Barta's bound for the XXZ model on a polyhedron of 4 triangles and 4 quadrilaterals

For 8 spins 1/2, H = Σ (−SᵢˣSⱼˣ − SᵢʸSⱼʸ − 0.5 SᵢᶻSⱼᶻ) over 14 bonds: 1–2, 1–5, 1–6, 2–3, 2–8, 3–4, 3–5, 3–8, 4–5, 4–7, 5–6, 6–7, 6–8, 7–8. Bound the lowest energy E with total Sᶻ = 0, and the step from E to the lowest energy with Sᶻ = 1.

Bounds are rounded outwards (lower ones down, upper ones up) unless marked “about”, and the stars' minima are rounded down. Errors and the step's range come from the printed bounds.

Every exchange element is −1/2, though the graph has odd loops, so E ≥ min Hψ/ψ for any ψ > 0 on the 70 configurations with 4 spins down. If a counts antiparallel bonds, ψ = 1 has Hψ/ψ = −1.75 − 0.25a. As a is at most 10 and averages 14×2×4×4/(8×7) = 8, −4.25 ≤ E ≤ −3.750.

Take ψ = tᵃ with t = 1.05. Exchanging an antiparallel bond's spins adds −½t^(the change in a) to the diagonal energy. The worst configuration at each a:
a | configurations | down spins of the worst | Hψ/ψ
10 | 16 | {2,4,5,6} | 0.75 − ½(3 + 4t⁻¹ + 2t⁻³ + t⁻⁴) ≥ −3.930
9 | 16 | {1,2,4,6} | 0.5 − ½(3t + 1 + 2t⁻¹ + 2t⁻² + t⁻³) ≥ −3.867
8 | 6 | {1,2,4,7} | 0.25 − ½(8t) ≥ −3.950
7 | 16 | {1,2,3,4} | −½(2t³ + 2t² + 1 + 2t⁻¹) ≥ −3.713
6 | 16 | {1,3,4,5} | −0.25 − ½(3t⁴ + 2t + 1) ≥ −3.624
So E ≥ −3.950. Raising t worsens the row a = 8, and lowering it a = 10. Numerically, those values of a hold 8.2% and 30% of the true state's weight.

For comparison, a star of d bonds with Sᶻ = m has its lowest level at −Δ/4 − ½√((d+1)²/4 + (Δ² − 1)m²) if |m| ≤ (d − 1)/2, where Δ = −0.5 is the zz coupling. Its polarized states, at Δd/4, lie higher. H is half the sum of the stars of 3 and 4 bonds around every site, with the minima 0.125 − 4/4 and 0.125 − ½√(2.5² − 0.75×0.5²), so E ≥ ½(−4×0.875 − 4×1.107) = −3.964.

The eigenvector certifies −3.79159 ≤ E ≤ −3.79158. Barta's and Rayleigh's bounds, each optimized, with parameters counted after symmetry and errors relative to that upper end:
  tᵃ (1 parameter): −3.942 (4.0%) and −3.7902 (0.036%)
  a factor per bond (3 parameters): −3.848 (1.5%) and −3.79103 (0.015%)
  + pairs at distance 2 (4 parameters): −3.7947 (0.082%) and −3.79158 (<0.001%)
Rayleigh's best t is about 1.073, and at its unrounded value Barta's bound is about −4.0.

With 3 spins down, such functions give [−3.678, −3.66155]. So by them alone the step lies between −3.678 + 3.79158 = 0.11358 and −3.66155 + 3.7947 = 0.13315. That sector's eigenvector certifies [−3.66164, −3.66163], and the two eigenvectors narrow the difference to [0.12994, 0.12996].